Beyond T2 with three-electron density matrices: PS⁺ at 2.2 Å, (8e, 7o)

The bond is stretched from 1.83 to 2.2 Å. H is the Coulomb Hamiltonian of 8 electrons in the 7 natural orbitals of a ¹A₁ CASSCF/cc-pVDZ solution, with 11 inner orbitals (7 a₁, 2 b₁, 2 b₂) kept full. This finite model is defined by its integrals in double precision, and its lower bounds say nothing about the continuum.

Orbitals (C2v labels; main atomic weights):
1 (a₁): P 3sσ
2 (a₁): σ; S 3p 55%, P 3p 42%
3 (b₁), 4 (b₂): π; S 3p 64%, P 3p 35%
5 (b₁), 6 (b₂): π*; P 3p 64%, S 3p 35%
7 (a₁): σ*; P 3p 52%, S 3p 36%

The determinant Φ with occupations |2222000⟩ lies at −737.8770 hartree. E is H's lowest singlet eigenvalue, in millihartree (mEh) from there, and −E will be called the correlation energy. How much of the gap that the two-electron conditions leave do the four three-electron conditions close, and which of them matter?

Energy bounds are rounded outwards (lower ones down, upper ones up). The gaps and percentages that follow come from the printed numbers, except the last sentence's shares, which are rounded to add up to 100%.

⟨H⟩ is linear in the one- and two-electron density matrices (the moments), so its minimum under conditions that every state obeys is a lower bound, here certified in interval arithmetic. The minimizing moments are called the optimum. With annihilators a, occupations n = a†a and their total N, ⟨B†B⟩ ≥ 0 for any linear combination B of monomials aa (D), a†a† (Q) or a†a (G). For aaa (T1) or a†aa (T2), the three-electron terms cancel in ⟨B†B + BB†⟩ ≥ 0. The moments are spin-invariant, and obey the sum rules ⟨X(N − 8)⟩ = ⟨XS_z⟩ = 0 for X = 1 or a†a.

Full CI (142 ¹A₁ functions) gives a state Ψ with the leading weights |2222000⟩ 0.810, |2202200⟩ 0.043, |2220020⟩ 0.043, |2211110⟩ 0.038, |2112101⟩ 0.014, |2121011⟩ 0.014. Ψ proves E ≤ −150.537 and is numerically exact, so a lower bound's gap to that is its own slack. With two-electron moments alone:
conditions | E ≥ | gap | gap over −E | seconds
DQG | −164.66 | 14.123 | 9.4% | 0.1
DQG+T1 | −160.44 | 9.903 | 6.6% | 0.2
DQG+T1+T2 | −152.79 | 2.253 | 1.5% | 0.9

T1 and T2 each ask only that a sum of two squares be positive. With three-electron moments as further unknowns, each square can be held positive alone: ⟨B†B⟩ ≥ 0 for B of type aaa (D3) and a†a†a† (Q3), which add up to T1, and a†aa (E3) and a†a†a (F3), which add up to T2. The sum rules, now also with X = a†a†aa, tie the 56 electron triples to the 28 pairs. The unknowns grow from 209 to 2,027, and the new conditions are matrices of these sizes, by spatial symmetry.
operators | a₁ | a₂ | b₁ | b₂
D3, Q3, spin 1/2 | 32 | 24 | 28 | 28
D3, Q3, spin 3/2 | 7 | 12 | 8 | 8
E3, F3, spin 1/2 | 99 | 72 | 86 | 86
E3, F3, spin 3/2 | 39 | 36 | 36 | 36

Each line below adds some of them to DQG+T1+T2. An eigenvalue is the least value of a condition's mean square over B with coefficients of norm 1, and the last column has those below −10⁻⁵ of the conditions left out, at the optimum found. That optimum is uncertified. Its three-electron moments do not enter ⟨H⟩ and need not be unique, so one violated inequality can sometimes be mended at no cost, even where the whole condition cannot.
added | E ≥ | gap over −E | share of the DQG+T1+T2 gap closed | seconds | eigenvalues
D3 and Q3 | −152.79 | 1.5% | 0% | 8.5 | E3 −0.021, F3 −0.022
E3 | −151.359 | 0.55% | 64% | 9.6 | Q3 −0.0011, F3 −0.0022
F3 | −150.925 | 0.26% | 83% | 11 | D3 −0.00028, Q3 −0.00014, E3 −0.00084
E3 and F3 | −150.799 | 0.17% | 88% | 12 | Q3 −0.00010
all four | −150.790 | 0.17% | 89% | 14 | –

With D3 and Q3, the optimum violates F3, for example on orbitals 1 [P 3sσ] and 5, 6 [π*]. Take B₁ = a†₅↑a†₆↑a₁↓, B₂ = a†₁↑a†₆↑a₅↓ and B₃ = a†₁↑a†₅↑a₆↓.
rounded mean of | Ψ | optimum
B₁†B₁ = n₁↓(1−n₅↑)(1−n₆↑) = n₁↓ − n₁↓n₅↑ − n₁↓n₆↑ + n₁↓n₅↑n₆↑ | 0.8348 | 0.8263
B₂†B₂ = (1−n₁↑)n₅↓(1−n₆↑) | 0.0031 | 0.0022
B₃†B₃ = (1−n₁↑)(1−n₅↑)n₆↓ | 0.0031 | 0.0022
B₁†B₂ = −(1−n₆↑)a†₁↑a†₁↓a₅↓a₅↑ | 0.0467 | 0.0473
B₁†B₃ = (1−n₅↑)a†₁↑a†₁↓a₆↓a₆↑ | −0.0467 | −0.0473
B₂†B₃ = −(1−n₁↑)a†₅↑a†₅↓a₆↓a₆↑ | −0.0029 | 0.0007
For B = B₁ − 6B₂ + 6B₃, the last column gives ⟨B†B⟩ = 0.8263 + 36×0.0022 + 36×0.0022 − 12×0.0473 − 12×0.0473 − 72×0.0007 = −0.2009, against 0.1460 in Ψ. T2 lets this pass, because the optimum's ⟨BB†⟩ is about 5.1, which makes up for it. Imposing this 3×3 block alone gains next to nothing.

With E3, the optimum violates F3, for example on orbitals 1 [P 3sσ], 2 [σ] and 3 [π]. Take B₁ = a†₁↑a†₃↑a₂↓ and B₂ = a†₁↑a†₂↑a₃↓.
rounded mean of | Ψ | optimum
B₁†B₁ = (1−n₁↑)n₂↓(1−n₃↑) = n₂↓ − n₁↑n₂↓ − n₂↓n₃↑ + n₁↑n₂↓n₃↑ | 0.00055 | 0.00039
B₂†B₂ = (1−n₁↑)(1−n₂↑)n₃↓ | 0.00022 | 0.00005
B₁†B₂ = −(1−n₁↑)a†₂↑a†₂↓a₃↓a₃↑ | −0.00012 | 0.00051
In the last column the cross term's size exceeds the Cauchy–Schwarz limit √(0.00039×0.00005) = 0.00014. For B = B₁ − B₂, ⟨B†B⟩ = 0.00039 + 0.00005 − 2×0.00051 = −0.00058, against 0.00101 in Ψ. T2 lets this pass, because the optimum's ⟨BB†⟩ is about 0.11, which makes up for it. Imposing this 2×2 block alone gains next to nothing.

The optima can be compared with Ψ. In this selection, n with no arrow counts both spins, and S is an orbital's spin.
rounded mean of | Ψ | all four | DQG+T1+T2 | DQG
n₁ | 1.983 | 1.982 | 1.982 | 1.970
n₂ | 1.939 | 1.937 | 1.936 | 1.926
n₃, n₄ | 1.831 | 1.830 | 1.824 | 1.809
n₅, n₆ | 0.175 | 0.176 | 0.183 | 0.204
n₇ | 0.065 | 0.067 | 0.068 | 0.077
a†₅↑a†₅↓a₃↓a₃↑ | −0.210 | −0.210 | −0.211 | −0.228
a†₇↑a†₇↓a₂↓a₂↑ | −0.098 | −0.099 | −0.103 | −0.125
a†₅↑a†₅↓a₁↓a₁↑ | −0.051 | −0.051 | −0.051 | −0.066
S₃·S₄ | −0.026 | −0.026 | −0.028 | −0.037
S₃·S₅ | −0.023 | −0.023 | −0.021 | −0.021

So −150.790 ≤ E ≤ −150.537. The three-electron conditions divide the gap by about 2.253/0.253 = 8.9, for 16 times the run time. What is left is the sum of the certificate's squares in Ψ. In the one found, before rounding, F3 holds 71%, E3 holds 22% and Q3 holds 7%.